Casimir bounds for Mn₁₀ as a 10-site fragment of the face-centred cubic lattice

Sites 1, 2, 5, 6, 7, 10 are Mn³⁺ (s = 2); sites 3, 4, 8, 9 are Mn²⁺ (s = 5/2). H = Σ J Sᵢ·Sⱼ over 17 bonds (model values, cm⁻¹):
J = 10 on 1–3, 1–8, 2–4, 2–9, 3–5, 3–7, 4–6, 4–10, 5–8, 6–9, 7–8, 9–10
J = 6 on 1–7, 6–10
J = 3 on 3–4, 3–8, 4–9
Bound E₀, the lowest of its 2.0×10⁷ energies, by splitting H into solvable pieces.

Bounds are rounded outwards (lower ones down, upper ones up). Gaps, the slack and its shares come from the printed numbers.

If H is a sum of pieces, E₀ is at least the sum of their lowest eigenvalues. S(A) sums the spins on the sites A, so S(A)² = Σ s(s+1) + 2Σ Sᵢ·Sⱼ. Two such spins of sizes a and b, coupled to c (written a ⊗ b → c), have S(A)·S(B) = [c(c+1) − a(a+1) − b(b+1)]/2. Images are under the 8 symmetries generated by (6 10) and (1 6)(2 5)(3 4)(7 10)(8 9).

Minimizing each bond, E₀ ≥ −12×10×2×(5/2 + 1) − 2×6×2×(2 + 1) − 3×3×(5/2)×(5/2 + 1) = −990.75. That would need S₃·S(1,4,5,7,8) = −3×7 − 2×8.75 = −38.5, below its minimum −30.

A star is a site with some of its neighbours. A linear program shares the couplings among stars:
  1.5 S₃·S(1,4,5,7) ≥ −1.5×(5/2)×(17/2 + 1) = −35.625; likewise S₄·S(2,3,6,10)
  3 S₃·S(1,5,7,8) ≥ −3×(5/2)×(17/2 + 1) = −71.25; likewise S₄·S(2,6,9,10)
  3 S₁·S(3,7,8) ≥ −3×2×(7 + 1) = −48; likewise S₆·S(4,9,10), S₇·S(1,3,8) and S₁₀·S(4,6,9)
  2.5 S₃·S(1,5,7) ≥ −2.5×(5/2)×(6 + 1) = −43.75; likewise S₄·S(2,6,10)
  7 S₈·S(1,5,7) ≥ −7×(5/2)×(6 + 1) = −122.5; likewise S₉·S(2,6,10)
  3 S₂·S(4,9) ≥ −3×2×(5 + 1) = −36; likewise S₅·S(3,8)
Pairs in several pieces get their full J: 2×3 + 2.5 + 1.5 = 10 on 1–3, 2–4; 2×3 = 6 on 1–7; 7 + 3 = 10 on 1–8, 2–9; 2×1.5 = 3 on 3–4 (and pairs equivalent by symmetry). So E₀ ≥ −2×35.625 − 2×71.25 − 4×48 − 2×43.75 − 2×122.5 − 2×36 = −810.25. No weights do better: ⟨Sᵢ·Sⱼ⟩ = −6.25 on 1–3, 3–4, 3–7, 3–8, 4–6, 4–9, 4–10; −4.5 on 1–7, 6–10; −5.25 on 1–8, 6–9, 7–8, 9–10; −5 on 2–4, 3–5; −7 on 2–9, 5–8 obeys all such inequalities at this energy. But it makes S(1,3,7,8)² = 29.5 + 2×(−3×6.25 − 4.5 − 2×5.25) = −38, below its minimum 0.

Adding triangles and tetrahedra:
  1.5 S₃·S(1,4,5,7) ≥ −1.5×(5/2)×(17/2 + 1) = −35.625; likewise S₄·S(2,3,6,10)
  3 S(1,3,7,8)² ≥ 0; likewise S(4,6,9,10)²
  2.5 S₃·S(1,5,7) ≥ −2.5×(5/2)×(6 + 1) = −43.75; likewise S₄·S(2,6,10)
  4 S₈·S(1,5,7) ≥ −4×(5/2)×(6 + 1) = −70; likewise S₉·S(2,6,10)
  6 S₂·S(4,9) ≥ −6×2×(5 + 1) = −72; likewise S₅·S(3,8)
  −3 S₃·S₈ ≥ −3×(5/2)×(5/2) = −18.75; likewise S₄·S₉
Pairs in several pieces get their full J: 6 + 2.5 + 1.5 = 10 on 1–3, 2–4; 6 + 4 = 10 on 1–8, 2–9; 2×1.5 = 3 on 3–4; 6 − 3 = 3 on 3–8 (and pairs equivalent by symmetry). Subtract the squares' s(s+1) terms, 12×8.75 + 12×6 = 177. So E₀ ≥ −2×35.625 − 2×43.75 − 2×70 − 2×72 − 2×18.75 − 177 = −657.25. Bicliques such as S(3,8)·S(1,5,7) gain nothing.

S(A)², S(B)² and S(A)·S(B) commute, so mixed pieces are solvable too, bonded or not:
  1.5 S₃·S(1,4,5,7) ≥ −1.5×(5/2)×(17/2 + 1) = −35.625; likewise S₄·S(2,3,6,10)
  8.5 S(3,8)·S(1,5,7) + 1.5 S(3,8)² + 2.7 S(1,5,7)² is least at 5 ⊗ 6 → 1: 8.5×(−35) + 1.5×30 + 2.7×42 = −139.1 [2 images]
  1.5 S₈·S(1,5,7) + 0.3 S(1,5,7)² is least at 5/2 ⊗ 6 → 7/2: 1.5×(−17.5) + 0.3×42 = −13.65 [2 images]
  −6 S₁·S₅ ≥ −6×2×2 = −24; likewise S₂·S₆, S₂·S₁₀ and S₅·S₇
Pairs in several pieces get their full J: 8.5 + 1.5 = 10 on 1–3, 1–8, 2–4, 2–9; 5.4 + 0.6 − 6 = 0 on 1–5; 5.4 + 0.6 = 6 on 1–7; 2×1.5 = 3 on 3–4 (and pairs equivalent by symmetry). Subtract the squares' s(s+1) terms, 6×8.75 + 18×6 = 160.5. So E₀ ≥ −2×35.625 − 2×139.1 − 2×13.65 − 4×24 − 160.5 = −633.25.

Any state's mean energy bounds E₀ from above. A collinear state with 2, 3, 6, 8, 10 down frustrates 1–7, 3–8, 4–9, 6–10 and gives −12×50 − 18.75 + 2×18.75 + 2×24 = −533.25. In a coupled state Sᵢ acts as gᵢS(A) (projection theorem), with g = 1 at first. Joining A to B adds the energy K times the product S(A)·S(B), where K = Σ J gᵢgⱼ over the bonds between them:
  Align S(1,5,7) to 6: g = 1/3, inner bonds 6×4 = 24.
  Align S(2,6,10) to 6: g = 1/3, inner bonds 6×4 = 24.
  Align S(3,8) to 5: g = 1/2, inner bonds 3×6.25 = 18.75.
  Align S(4,9) to 5: g = 1/2, inner bonds 3×6.25 = 18.75.
  S(1,5,7) with S(3,8), 6 ⊗ 5 → 1: product (2 − 42 − 30)/2 = −35, K = 6×10×(1/3)×(1/2) = 10, energy −350; g scales by (42 − 35)/2 = 7/2 and −5/2.
  S(1,3,5,7,8) with S(4,9), 1 ⊗ 5 → 6: product (42 − 2 − 30)/2 = 5, K = 3×(−5/4)×(1/2) = −1.875, energy −9.375; g scales by (2 + 5)/42 = 1/6 and 5/6.
  S(1,3,4,5,7,8,9) with S(2,6,10), 6 ⊗ 6 → 0: product (0 − 42 − 42)/2 = −42, K = 6×10×(1/3)×(5/12) = 25/3, energy −350.
So E₀ ≤ 2×24 + 2×18.75 − 2×350 − 9.375 = −623.875, with S = 0.

method | certified E₀ | relative gap to −626.67
17 bonds | ≥ −990.75 | 58%
+ 92 stars | ≥ −810.25 | 29%
+ 12 triangles and tetrahedra | ≥ −657.25 | 4.9%
+ 12 bicliques | ≥ −657.25 | 4.9%
10 pieces as above | ≥ −633.25 | 1.0%
SDP, ⟨O†O⟩ ≥ 0 for O linear in the spins (17 moments, <0.1 s) | ≥ −771.24 | 23%
SDP, O quadratic (290 moments, 0.5 s) | ≥ −626.84 | 0.027%
collinear | ≤ −533.25 | 15%
coupled | ≤ −623.87 | 0.45%
matrix-product state (26 multiplets kept, S = 0, 3 s) | ≤ −626.67 | 0

Uncertified ⟨Sᵢ·Sⱼ⟩, averaged over images, in the matrix-product state (coupled state in brackets): −5.80 (−5.83) on 1–3, 4.00 (4.00) on 1–7, −5.83 (−5.83) on 1–8, −5.80 (−5.83) on 2–4, −5.83 (−5.83) on 2–9, −4.80 (−3.13) on 3–4, 6.23 (6.25) on 3–8. The last split's slack, −626.67 + 633.25 = 6.58, divides among its pieces by how far their means in that state (from unrounded correlations) exceed their minima:
piece | mean | minimum | share with images
1.5 S₃·S(1,4,5,7) | −33.29 | −35.625 | 71%
8.5 S(3,8)·S(1,5,7) + 1.5 S(3,8)² + 2.7 S(1,5,7)² | −138.16 | −139.1 | 29%
1.5 S₈·S(1,5,7) + 0.3 S(1,5,7)² | −13.639 | −13.65 | <0.5%
−6 S₁·S₅ | −24 | −24 | 0%